The order of the low levels of LiHeH⁴⁺ (line with spacings R and 5R/4, R = 1.25 bohr)

Two electrons move in the continuum around fixed nuclei: H, He and Li lie on a line in that order, with spacings R and 5R/4, where R = 1.25. In atomic units Ĥ = h₁ + h₂ + 1/r₁₂, with h = −∇²/2 − 1/r_H − 2/r_He − 3/r_Li. Energies omit the nuclear repulsion, 2/1.25 + 6/1.5625 + 3/2.8125 ≈ 6.507. The point group is C∞v, of whose rotations about the z axis only multiples of 45° are used to sort the states. Levels are numbered 1¹Σ⁺, 2¹Σ⁺, … in each sector. How much of their order can be proved?

Bounds are rounded outwards (lower ones down, upper ones up). Gaps come from the printed numbers.

The states of h below −0.92 are counted by the eigenvalues above 1 of its Birman–Schwinger kernel. Expanding that in 1950 Sturmians, with a bound on the rest, shows that eigenvalue number 28 is at most 0.977, so there are only 27: 9×σ + 5×π + 3×δ + φ. Gaussian orbitals |i⟩ approximate those, and 2×π + 3×σ more allow for correlation. Bounds on their residuals prove h ≥ Σ eᵢ|i⟩⟨i| − 0.92(1 − P), where P projects on all 34. These are the main ones used below, with their radius about the centre of charge, their mean inverse distance from each kind of centre (which shows where they sit) and their e:

orbital | √⟨r²⟩ | ⟨1/r_H⟩ | ⟨1/r_He⟩ | ⟨1/r_Li⟩ | e
1σ | 1.09 | 0.37 | 0.70 | 2.91 | −6.180
2σ | 0.992 | 0.79 | 2.08 | 0.79 | −4.582
1π | 1.55 | 0.44 | 0.71 | 0.78 | −2.676
3σ | 1.80 | 1.21 | 0.85 | 0.62 | −2.656
4σ | 2.1 | 0.35 | 0.55 | 0.78 | −2.237
5σ | 2.2 | 0.48 | 0.76 | 0.67 | −2.009
2π | 2.0 | 0.53 | 0.62 | 0.60 | −1.936

Without repulsion a configuration has its bare energy, the sum of its e. A state with an electron outside P is only known to lie above −6.180 − 0.92 = −7.100, a ceiling on every bound from these orbitals. Bazley's projection restores part of the repulsion: by Cauchy–Schwarz, 1/r₁₂ is at least the operator that is (Q r₁₂ Q)⁻¹ on a set Q of configurations and 0 elsewhere, so that replacement lowers every level. Here Q holds all 1156 products, and the true Ĥ in the same space gives upper bounds (35 s). Each gap is relative to the level's distance below the one-electron ion at −6.179.

level | leading configuration (uncertified) | its bare energy | lower | upper | gap
1¹Σ⁺ | (1σ)² 86% | −6.180 − 6.180 = −12.360 | −10.895 | −10.774 | 2.6%
1³Σ⁺ | 1σ 2σ 99% | −6.180 − 4.582 = −10.762 | −10.139 | −10.126 | 0.33%
2¹Σ⁺ | 1σ 2σ 85% | −6.180 − 4.582 = −10.762 | −9.967 | −9.888 | 2.1%
2³Σ⁺ | 1σ 3σ 95% | −6.180 − 2.656 = −8.836 | −8.352 | −8.335 | 0.79%
3¹Σ⁺ | 1σ 3σ 88% | −6.180 − 2.656 = −8.836 | −8.309 | −8.272 | 1.8%
1³Π | 1σ 1π 94% | −6.180 − 2.676 = −8.856 | −8.213 | −8.197 | 0.79%
1¹Π | 1σ 1π 90% | −6.180 − 2.676 = −8.856 | −8.169 | −8.142 | 1.4%
4¹Σ⁺ | (2σ)² 90% | −4.582 − 4.582 = −9.164 | −8.077 | −7.966 | 6.2%
3³Σ⁺ | 1σ 4σ 92% | −6.180 − 2.237 = −8.417 | −7.863 | −7.848 | 0.90%
5¹Σ⁺ | 1σ 4σ 77% | −6.180 − 2.237 = −8.417 | −7.812 | −7.765 | 3.0%
4³Σ⁺ | 1σ 5σ 86% | −6.180 − 2.009 = −8.189 | −7.619 | −7.594 | 1.8%
2³Π | 1σ 2π 90% | −6.180 − 1.936 = −8.116 | −7.598 | −7.577 | 1.5%

The same calculation puts every other level at −7.574 or above, so exactly 5·1 + 1·2 + 4·3 + 2·6 = 31 states lie lower, counting each level's spin and spatial degeneracy. The proved order is 1¹Σ⁺ < 1³Σ⁺ < 2¹Σ⁺ < 2³Σ⁺ < 3¹Σ⁺ < 1³Π < 1¹Π < 4¹Σ⁺ < 3³Σ⁺ < 5¹Σ⁺ < {4³Σ⁺, 2³Π}, with overlapping enclosures in braces. Repulsion puts 3¹Σ⁺ below 4¹Σ⁺, although 1σ 3σ starts 0.328 above (2σ)².

Separate Temple–Lehmann bounds with correlated Gaussians narrow 1¹Σ⁺ to [−10.784293, −10.7842425], 1³Σ⁺ to [−10.1275514, −10.1275225], 2¹Σ⁺ to [−9.89698, −9.89682] and 1³Π to [−8.200519, −8.199866].

Where one configuration makes up at least half of both a triplet and a singlet of the same symmetry, the best of these enclosures test Hund's rule. The means are those of the pure configuration in each spin:

configuration | levels | ⟨r₁₂⟩ | ⟨1/r₁₂⟩ | singlet − triplet | lower level
1σ 2σ | 1³Σ⁺, 2¹Σ⁺ | 1.72, 1.58 | 0.647, 0.835 | [0.2305425, 0.2307314] | triplet
1σ 3σ | 2³Σ⁺, 3¹Σ⁺ | 2.35, 2.30 | 0.538, 0.636 | [0.026, 0.080] | triplet
1σ 1π | 1³Π, 1¹Π | 1.68, 1.57 | 0.708, 0.820 | [0.030866, 0.058519] | triplet
1σ 4σ | 3³Σ⁺, 5¹Σ⁺ | 1.92, 1.90 | 0.607, 0.727 | [0.036, 0.098] | triplet